Weighted clusters for the spin-1/2 Heisenberg model in a field on the bilayer ruby lattice, J = (1, 1, 1), h = 0.8

Spins 1/2 sit on the infinite bilayer ruby lattice. Its 2D cell has twelve sites (A1 to A12), and A4(0,1) is A4 shifted by (0,1) cells. Each cell's 30 bonds form three symmetry classes:
class 1, J₁ = 1: A1–A3, A1–A9, A2–A4, A2–A5, A3–A9, A4–A5, A6–A8, A6–A12, A7–A10, A7–A11, A8–A12, A10–A11 (in a layer, making triangles)
class 2, J₂ = 1: A1–A2, A1–A4(0,1), A2–A9(−1,0), A3–A4(1,0), A3–A5, A5–A9(0,−1), A6–A10(1,0), A6–A11, A7–A8, A7–A12(−1,0), A8–A10(0,1), A11–A12(0,−1) (in a layer, making hexagons)
class 3, J₃ = 1: A1–A8, A2–A7, A3–A6, A4–A10, A5–A11, A9–A12 (rungs, making dimers)
H = Σ J Sᵢ·Sⱼ − h Σ Sᶻᵢ counts each bond once, with h = 0.8 and ħ = 1. Bound the ground-state energy per site, e.

Bounds are rounded outwards (lower ones down, upper ones up). Unless stated otherwise, gaps and percentages come from the printed numbers.

Let c₁, c₂, c₃ be the means of ⟨S·S⟩ over each class and m that of ⟨Sᶻ⟩ over the sites. Then e = c₁ + c₂ + 0.5 c₃ − 0.8 m. Let each bond take the field 0.16 |J| from each end. One bond splits by its total Sᶻ, with levels −0.75, 0.25, 0.09, 0.41. Term by term, e ≥ −(5/2) × 0.75 = −1.8750.

Any state bounds e from above. These repeat a unit along the given cell vectors, perhaps with commuting or disjoint gates on top, so that interval arithmetic can evaluate them on the infinite lattice.
optimized unit | repeated by | e ≤
24 unentangled spins | (1,0) (1,−2) | −0.4963
24 spins with 60 commuting gates exp(−iθSᶻSᶻ), one a bond, in local axes | (1,0) (1,−2) | −0.6412
two 12-site clusters | (1,0) (1,−2) | −0.6278
two 12-site clusters joined by eight 3-site gates | (1,0) (1,−2) | −0.6729

For Anderson's cluster bound, spread one cell's total couplings, 12 for c₁, 12 for c₂, 6 for c₃ and −9.6 for m, over the matching terms in a cluster, to make an operator W. Averaged over its symmetry copies, ⟨W⟩ = 12e in the ground state, so e ≥ λ/12 for its lowest eigenvalue λ. The weights can be tuned, and other terms added with weights that cancel over equivalent places, since neither changes that average. These are five of 38 clusters tried with tuned weights, each the best trade-off of bound and simplicity in its size range, except IV, picked as a weaker contrast:
I, A1 with two of its five neighbours and four further sites: A1, A3, A9, A6, A12, A2(1,0), A4(1,0)
II, a class-3 bond with seven of its eight neighbours: A1, A8, A3, A6, A9, A12, A4(0,1), A10(0,1), A2
III, a class-1 triangle with its nine neighbours: A1, A3, A9, A6, A8, A12, A2, A5, A2(1,0), A4(1,0), A4(0,1), A5(0,1)
IV, a square with six of its ten neighbours and two further sites: A1, A2, A5, A3, A4, A9, A10, A12, A6, A7, A8, A11
V, a class-3 bond with its eight neighbours and four further sites: A1, A8, A3, A6, A9, A12, A2, A7, A4(0,1), A10(0,1), A9(−1,0), A12(−1,0), A3(−1,1), A6(−1,1)

The table has certified lower bounds on e, with the number of free weights in brackets. The gap is from a row's best bound to the best trial state's energy, relative to that energy's magnitude, 0.6729.
cluster | sites | bonds by class | equal weights | tuned weights | added pair terms | added three-site terms | gap | seconds
I | 7 | 5+2+2 | −1.0667 | −0.9152 (6) | −0.9123 (14) | −0.9081 (35) | 35% | 0.7
II | 9 | 6+3+4 | −0.9559 | −0.7934 (18) | −0.7835 (68) | not run | 16% | 3
III | 12 | 9+6+3 | −0.8581 | −0.7751 (4) | −0.7747 (8) | −0.7736 (25) | 15% | 5
IV | 12 | 12+4+6 | −0.9568 | −0.8919 (3) | −0.8918 (9) | −0.8904 (22) | 32% | 6
V | 14 | 6+8+7 | −0.8463 | −0.7675 (8) | −0.7548 (30) | not run | 12% | 18
On V, tuned weights close 45% of the gap from −0.8463 and added pair terms 7.3%. The 9 sites of II beat the 12 of IV by 0.1069.

Number the sites of V from 1 to 14. Each row's terms share its weight evenly.
for | terms | equal weight | mean in a ground state of that W | tuned weight
c₁ | 1–3, 1–5, 2–4, 2–6 | 8 | −0.093 | 9.5
c₁ | 3–5, 4–6 | 4 | −0.510 | 2.5
c₂ | 1–7, 1–9, 2–8, 2–10 | 6 | −0.338 | 10.1
c₂ | 7–11, 8–12, 9–13, 10–14 | 6 | −0.537 | 1.9
c₃ | 1–2 | 6/7 | −0.354 | 4.3
c₃ | 3–4, 5–6 | 12/7 | −0.391 | 0.2
c₃ | 7–8, 9–10 | 12/7 | −0.277 | 1.4
c₃ | 11–12, 13–14 | 12/7 | −0.392 | 0.1
m | 1, 2 | −48/35 | 0.000 | −5.1
m | 3, 4, 5, 6 | −96/35 | 0.000 | −1.2
m | 7, 8, 9, 10 | −96/35 | 0.000 | −3
m | 11, 12, 13, 14 | −96/35 | 0.000 | −0.3
Equal weights let c₁ be −0.510 on 3–5 but −0.093 on the equivalent 1–3. Tuning gives these two terms the weights 1.3 and 2.4, and both means become −0.195 in a mixture of the tuned W's lowest states. For total Sᶻ = −2, −1, 0, 1, 2, W's lowest levels are −8.6210, −9.0087, −9.2111, −9.2098, −9.0967, and no other sector goes below the least of them. With these rounded weights, interval Cholesky factorization proves W ≥ −9.2111, so e ≥ −0.7676. The table's −0.7675 comes from a separate certificate, with the weights tuned to seven decimals.

That optimum still tells apart operators that the lattice makes equivalent. Added terms equalize the sets (a), (b) and (c) in turn, each the best of up to four tried, using four of the 22 further free weights.
set | added terms | mean just before its turn | weight
(a) | SˣSˣ + SʸSʸ on 1–12, 1–14, 2–11, 2–13 | −0.130 | 1.62
(a) | SˣSˣ + SʸSʸ on 7–10, 8–9 | −0.175 | −1.27
(a) | SˣSˣ + SʸSʸ on 11–14, 12–13 | −0.199 | −0.35
(b) | SˣSˣ + SʸSʸ on 1–4, 1–6, 2–3, 2–5 | 0.092 | 1.7
(b) | SˣSˣ + SʸSʸ on 3–6, 4–5 | 0.036 | −1.7
(c) | Sᶻ₁Sᶻ₄, Sᶻ₁Sᶻ₆, Sᶻ₂Sᶻ₅, Sᶻ₂Sᶻ₃ | 0.049 | 1.53
(c) | Sᶻ₃Sᶻ₆, Sᶻ₄Sᶻ₅ | 0.001 | −1.53
The twelve earlier weights are now 10.32, 1.68, 10.8, 1.2, 5.03, −0.06, 0.97, 0.06, −5.66, −1.05, −2.64, −0.25. With this rounding, W ≥ −9.1139, so e ≥ −0.7595, a gain of 0.0081. With unrounded weights, the three steps bring 42.7%, 13.8% and 43.5% of the gain. The table's −0.7548 comes from a separate certificate, with all 30 free weights tuned to seven decimals.

The best lower bound is the table's entry for V with added pair terms, whose certificate isn't printed. So −0.7548 ≤ e ≤ −0.6729, which is 0.1766 to 0.2585 below the unentangled state's −0.4963. Diagonalizing 12 sites with periods (1,0) (0,1) gives an uncertified −0.6092, which the upper bound rules out for the infinite lattice.
uncertified mean | optimum of cluster V | best trial state | difference × coefficient in e
c₁ | −0.1865 | −0.1426 | 0.0439
c₂ | −0.3531 | −0.3046 | 0.0485
c₃ | −0.3445 | −0.3534 | −0.0045
m | 0.0536 | 0.0613 | −0.0062
The last column adds up to 0.0817, which differs from cluster V's gap of 0.0819 owing to rounding.

Retuning cluster III, without added terms, at other values of h gives these bounds, beside its uncertified means:
h | e ≥ | c₁ | c₂ | c₃ | m
0.2 | −0.7559 | −0.18 | −0.38 | −0.38 | 0.01
0.4 | −0.7588 | −0.18 | −0.38 | −0.38 | 0.02
0.6 | −0.7651 | −0.17 | −0.38 | −0.38 | 0.04
1 | −0.7889 | −0.16 | −0.37 | −0.36 | 0.08
1.2 | −0.8057 | −0.16 | −0.36 | −0.35 | 0.09
1.6 | −0.8501 | −0.14 | −0.34 | −0.32 | 0.13
Used as a trial state at another h, the original ground state has energy e + (−m)(h − 0.8), which can't be below that row's bound. Since e ≤ −0.6729, h = 1.6 gives m ≤ (−0.8501 + 0.6729)/(−0.8) ≤ 0.222 and h = 0.2 gives m ≥ (−0.7559 + 0.6729)/0.6 ≥ −0.139.